Order of two Bloch levels at k = (1/2, 1/2, 0) in a body-centred tetragonal lattice with space group I4

A particle in the infinite continuum has H = −∇² + V, with

V = −0.6 C₁ + C₂ − 0.5 C₃
C₁ = cos x cos z + cos y cos z
C₂ = cos x sin z + cos y sin z
C₃ = cos(2x − y) sin z + cos(x + 2y) sin z

The coordinates are the phases bᵢ·r of the conventional cell's reciprocal basis, so ∇² = ∂x² + ∂y² + 0.75∂z², with energies in units of ħ²b₁²/2m. Reciprocal vectors G = (h, j, l) have integer entries with h + j + l even, and |G|² = h² + j² + 0.75l².

At Bloch vector k = (1/2, 1/2, 0), sector A is odd under (x, y, z) → (−x, −y, z). Sector B is even under (−x, −y, z). Bound their lowest levels, E_A and E_B, and Δ = E_B − E_A.

Bounds are rounded outwards (lower ones down, upper ones up), and each term in a sum's upper bound is rounded up. Percentages, and bounds on Δ for this V, come from the printed numbers.

Term by term V ≥ −(0.6×2 + 1×2 + 0.5×2) = −4.2, and subdividing the cell proves V ≥ v = −1.88.

Sector A has symmetrized waves of kinetic energy 0.5, 1.25, 1.25, …, of which eight are needed.

function | kinetic energy t | mean square
f₁ = sin(x/2 + y/2) | 0.5 | 1/2
f₂ = sin(3x/2 + y/2) sin z | 3.25 | 1/4
f₃ = sin(3x/2 + y/2) cos z | 3.25 | 1/4
f₄ = sin(x/2 + 3y/2) sin z | 3.25 | 1/4
f₅ = sin(x/2 + 3y/2) cos z | 3.25 | 1/4
f₆ = sin(3x/2 − 3y/2) sin z | 5.25 | 1/4
f₇ = sin(5x/2 − y/2) sin z | 7.25 | 1/4
f₈ = sin(3x/2 + 5y/2) sin z | 9.25 | 1/4

C₁f₁ = (1/2) f₃ + (1/2) f₅
C₂f₁ = (1/2) f₂ + (1/2) f₄
C₃f₁ = −(1/2) f₄ − (1/2) f₆ + (1/2) f₇ + (1/2) f₈
Vf₁ = 0.5 f₂ − 0.3 f₃ + 0.75 f₄ − 0.3 f₅ + 0.25 f₆ − 0.25 f₇ − 0.25 f₈

So f₁ has energy θ = 0.5, and squared couplings (after normalization) w₂ = 0.5²/2 = 0.125, w₃ = 0.3²/2 = 0.045, w₄ = 0.75²/2 = 0.28125, w₅ = 0.3²/2 = 0.045, w₆ = 0.25²/2 = 0.03125, w₇ = 0.25²/2 = 0.03125 and w₈ = 0.25²/2 = 0.03125. W = V − v is nonnegative with mean 1.88 in f₁, so Cauchy–Schwarz gives W ≥ |Wf₁⟩⟨Wf₁|/⟨f₁, Wf₁⟩ (Aronszajn). This rank-one term lifts the lowest level of −∇² + v from −1.38 to at least E, for any E between that and the next level, −0.63, at which Σ w/(t + v − E) ≤ 1.88²/(E + 1.38) − 1.88. At E = −0.64 the left side is 0.49625/2.01 + 0.03125/4.01 + 0.03125/6.01 + 0.03125/8.01 ≤ 0.247 + 0.008 + 0.006 + 0.004 = 0.265 and the right is at least 2.896, so E_A ≥ −0.64. V averages 0 in f₄, so f₁ + u f₄ has energy (0.5 + 0.75 u + 1.625 u²)/(1 + 0.5 u²), and u = −0.26 gives E_A ≤ 0.41.

Sector B starts at t = 0.5, 1.25, 1.25, …, of which ten are needed.

function | t | mean square
g₁ = cos(x/2 + y/2) | 0.5 | 1/2
g₂ = cos(x/2 − y/2) cos z | 1.25 | 1/4
g₃ = cos(x/2 − y/2) sin z | 1.25 | 1/4
g₄ = cos(3x/2 + y/2) cos z | 3.25 | 1/4
g₅ = cos(3x/2 + y/2) sin z | 3.25 | 1/4
g₆ = cos(x/2 + 3y/2) cos z | 3.25 | 1/4
g₇ = cos(x/2 + 3y/2) sin z | 3.25 | 1/4
g₈ = cos(3x/2 − 3y/2) sin z | 5.25 | 1/4
g₉ = cos(5x/2 − y/2) sin z | 7.25 | 1/4
g₁₀ = cos(3x/2 + 5y/2) sin z | 9.25 | 1/4

C₁g₁ = g₂ + (1/2) g₄ + (1/2) g₆
C₂g₁ = g₃ + (1/2) g₅ + (1/2) g₇
C₃g₁ = (1/2) g₇ + (1/2) g₈ + (1/2) g₉ + (1/2) g₁₀
Vg₁ = −0.6 g₂ + g₃ − 0.3 g₄ + 0.5 g₅ − 0.3 g₆ + 0.25 g₇ − 0.25 g₈ − 0.25 g₉ − 0.25 g₁₀

Here θ = 0.5, and w₂ = 0.6²/2 = 0.18, w₃ = 1²/2 = 0.5, w₄ = 0.3²/2 = 0.045, w₅ = 0.5²/2 = 0.125, w₆ = 0.3²/2 = 0.045, w₇ = 0.25²/2 = 0.03125, w₈ = 0.25²/2 = 0.03125, w₉ = 0.25²/2 = 0.03125 and w₁₀ = 0.25²/2 = 0.03125. Now W has mean 1.88, and E = −0.8 lies between −1.38 and −0.63. The sum is 0.68/0.17 + 0.24625/2.17 + 0.03125/4.17 + 0.03125/6.17 + 0.03125/8.17 ≤ 4.000 + 0.114 + 0.008 + 0.006 + 0.004 = 4.132, against 1.88²/0.58 − 1.88 ≥ 4.213, so E_B ≥ −0.8. V averages 0 in g₃, so g₁ + u g₃ has energy (0.5 + u + 0.625 u²)/(1 + 0.5 u²), and u = −0.85 gives E_B ≤ 0.08.

So far −1.21 ≤ Δ ≤ 0.72, which leaves the order open. Now let P project on a sector's n functions of least kinetic energy, listed above or not. Ritz's upper bound ignores the rest. Schur's lower bound keeps the couplings to them, but lowers V to −1.88 among them. Aronszajn's lowers W = V + 1.88 ≥ 0 to WP(PWP)⁻¹PW, and also bounds the second level, which Temple's inequality needs.

sector | n | Ritz (upper) | Schur | Aronszajn | Temple | (upper − best lower)/splitting | time
A | 1 | 0.50 | −0.64 | −0.64 | no bound | 244% | 4 ms
A | 3 | 0.50 | 0.09 | 0.15 | no bound | 75% | 4 ms
A | 9 | 0.326 | 0.279 | 0.287 | 0.018 | 8.3% | 4 ms
A | 20 | 0.309 | 0.295 | 0.296 | 0.168 | 2.8% | 6 ms
A | 44 | 0.29948 | 0.29881 | 0.29883 | 0.28521 | 0.14% | 10 ms
A | 107 | 0.2989040 | 0.2988987 | 0.2988987 | 0.2986977 | 0.0011% | 29 ms
B | 1 | 0.50 | −1.10 | −0.80 | no bound | 278% | 4 ms
B | 3 | −0.03 | −0.31 | −0.25 | −0.79 | 47% | 4 ms
B | 9 | −0.114 | −0.214 | −0.195 | −0.360 | 17% | 4 ms
B | 20 | −0.1606 | −0.1704 | −0.1699 | −0.2150 | 2.0% | 5 ms
B | 44 | −0.16770 | −0.16871 | −0.16868 | −0.17637 | 0.21% | 10 ms
B | 107 | −0.1685731 | −0.1685773 | −0.1685772 | −0.1686446 | 0.00088% | 29 ms

Hence −0.4674812 ≤ Δ ≤ −0.4674718, and B is lower. Among all the levels at this k (uncertified), E_A is band 2 and E_B is band 1.

First-order perturbation theory gives Δ = 0, missing the splitting. Second order gives 0.5 − 0.49625/2.75 − 0.03125/4.75 − 0.03125/6.75 − 0.03125/8.75 ≈ 0.3048 for A, which is provably too high, by about 1.3% of |Δ|. For B it gives 0.5 − 0.68/0.75 − 0.24625/2.75 − 0.03125/4.75 − 0.03125/6.75 − 0.03125/8.75 ≈ −0.5110, which is provably too low, by about 73% of |Δ|.

With λV in place of V, the two unrounded second-order sums predict Δ ≈ −0.8158 λ².

λ | predicted | certified Δ
−1 | −0.816 | [−0.468, −0.467]
0.25 | −0.0510 | [−0.0479, −0.0478]
0.5 | −0.204 | [−0.166, −0.165]
1 | −0.816 | [−0.468, −0.467]
2 | −3.26 | [−0.985, −0.984]
4 | −13.1 | [−1.45, −1.44]